Handy–Bessis bounds for the potential 0.5/r inside a hard wall at r = 1 (four dimensions, ℓ = 2)

A particle in four dimensions has H = ½p² + V(r) inside a hard wall at r = 1, with V = 0.5/r and ħ = m = 1. Its angular momentum is ℓ = 2. Bound the lowest level of this sector, E₀.

Bounds, including derived ones, are rounded outwards (lower ones down, upper ones up). Widths and widening factors come from the printed numbers.

The reduced radial function u obeys −0.5u″ + Uu = Eu, with U = 4.375r⁻² + 0.5r⁻¹, and vanishes at the origin like r^(7/2). The lowest state has no node, so μₜ = ∫rᵗ Gu dr, with G = r^(7/2), are the moments of a positive measure. For a test function Gh, (H − E)Gh = GR with
  R = −0.5h″ − 3.5r⁻¹h′ + (0.5r⁻¹ − E)h.
At E = E₀, ∫GRu dr = −σh(1), where σ = 0.5r^(7/2) |u′| at r = 1. Taking h = rᵗ gives
  −Eμₜ + 0.5μₜ₋₁ − 0.5t(t + 6)μₜ₋₂ + σ = 0
With μ₀ = 1, in terms of E and μ₁,
  σ = (−1 + 14E + 2Eμ₁)/16
  μ₋₁ = 0.125 + 0.25E − 0.25Eμ₁

Their Hankel matrix must be positive, also when weighted by r⁻¹ − 1. Where that fails, some h has R > 0 and is not negative at a wall, which the integral above forbids at E₀. At E = 20.8,
  h = −r⁴ + 3.4r³ − 3.2r² − 0.087r + 0.88704
  h′ = −4r³ + 10.2r² − 6.4r − 0.087
  h″ = −12r² + 20.4r − 6.4
  R = 20.8r⁴ − 71.22r³ + 88.26r² − 45.6904r + 7.106068 + 0.74802r⁻¹
R is positive for 0 < r < 1, with minimum 9.2×10⁻⁴ at r ≈ 0.667. As h > 0 too, the local energy E + R/h exceeds E, and E₀ > 20.8 (Barta).
At E = 21.2,
  h = r⁴ − 3.44r³ + 3.66r² − 0.812r − 0.40799
  h′ = 4r³ − 10.32r² + 7.32r − 0.812
  h″ = 12r² − 20.64r + 7.32
  R = −21.2r⁴ + 73.428r³ − 99.312r² + 65.4844r − 21.036612 + 2.638005r⁻¹
R is positive for 0 < r < 1, with minimum 6.9×10⁻⁵ at r ≈ 0.780. Here h(1) = 0.00001, and h changes sign just inside the wall. Kept only where h < 0, so that hR < 0, the test function is a trial state of energy below E, so E₀ < 21.2.
The table has the best bounds found as more moments are used, each with an exactly checked h. Diagonalization guides the search for E. The interval's width is relative to the first excitation energy in this sector, E₁ − E₀ ≈ 27.5.

moments up to | matrix size | E₀ | width | seconds
r² | 2 | ≥ 20.1 | — | 0.03
r⁴ | 3 | [20.90, 21.19] | 0.011 | 0.05
r⁶ | 4 | [21.1341, 21.1397] | 2.0×10⁻⁴ | 0.06
r⁸ | 5 | [21.135612, 21.135690] | 2.8×10⁻⁶ | 0.07
r¹⁰ | 6 | [21.1356607, 21.1356617] | 3.6×10⁻⁸ | 0.07

With moments up to r⁴: leaving out the matrix weighted by r⁻¹ − 1 widens the interval to [20.90, 24.9], by a factor of 14.

Let E* be the lowest level for ℓ = 3. With test functions r^(9/2) h,
  R = −0.5h″ − 4.5r⁻¹h′ + (0.5r⁻¹ − E)h
  −Eμₜ + 0.5μₜ₋₁ − 0.5t(t + 8)μₜ₋₂ + σ = 0
  σ = −0.05 + 0.9E + 0.1Eμ₁
  μ₋₁ = 0.1 + 0.2E − 0.2Eμ₁
At E = 29.3,
  h = −r⁴ + 3.1r³ − 2.7r² − 0.04r + 0.64002
  h′ = −4r³ + 9.3r² − 5.4r − 0.04
  h″ = −12r² + 18.6r − 5.4
  R = 29.3r⁴ − 91.33r³ + 104.66r² − 51.328r + 8.227414 + 0.50001r⁻¹
R is positive for 0 < r < 1, with minimum 9.6×10⁻⁴ at r ≈ 0.656. Also h > 0, so E* > 29.3.
At E = 29.9,
  h = r⁴ − 3.2r³ + 3.1r² − 0.493r − 0.4069
  h′ = 4r³ − 9.6r² + 6.2r − 0.493
  h″ = 12r² − 19.2r + 6.2
  R = −29.9r⁴ + 96.18r³ − 118.29r² + 69.0907r − 19.08019 + 2.01505r⁻¹
R is positive for 0 < r < 1, with minimum 0.0010 at r ≈ 0.770. Here h(1) = 0.0001, and h changes sign just inside the wall, so E* < 29.9.
Moments up to r¹⁰ put E* in [29.5282118, 29.5282191], and E* − E₀ in [8.3925501, 8.3925584].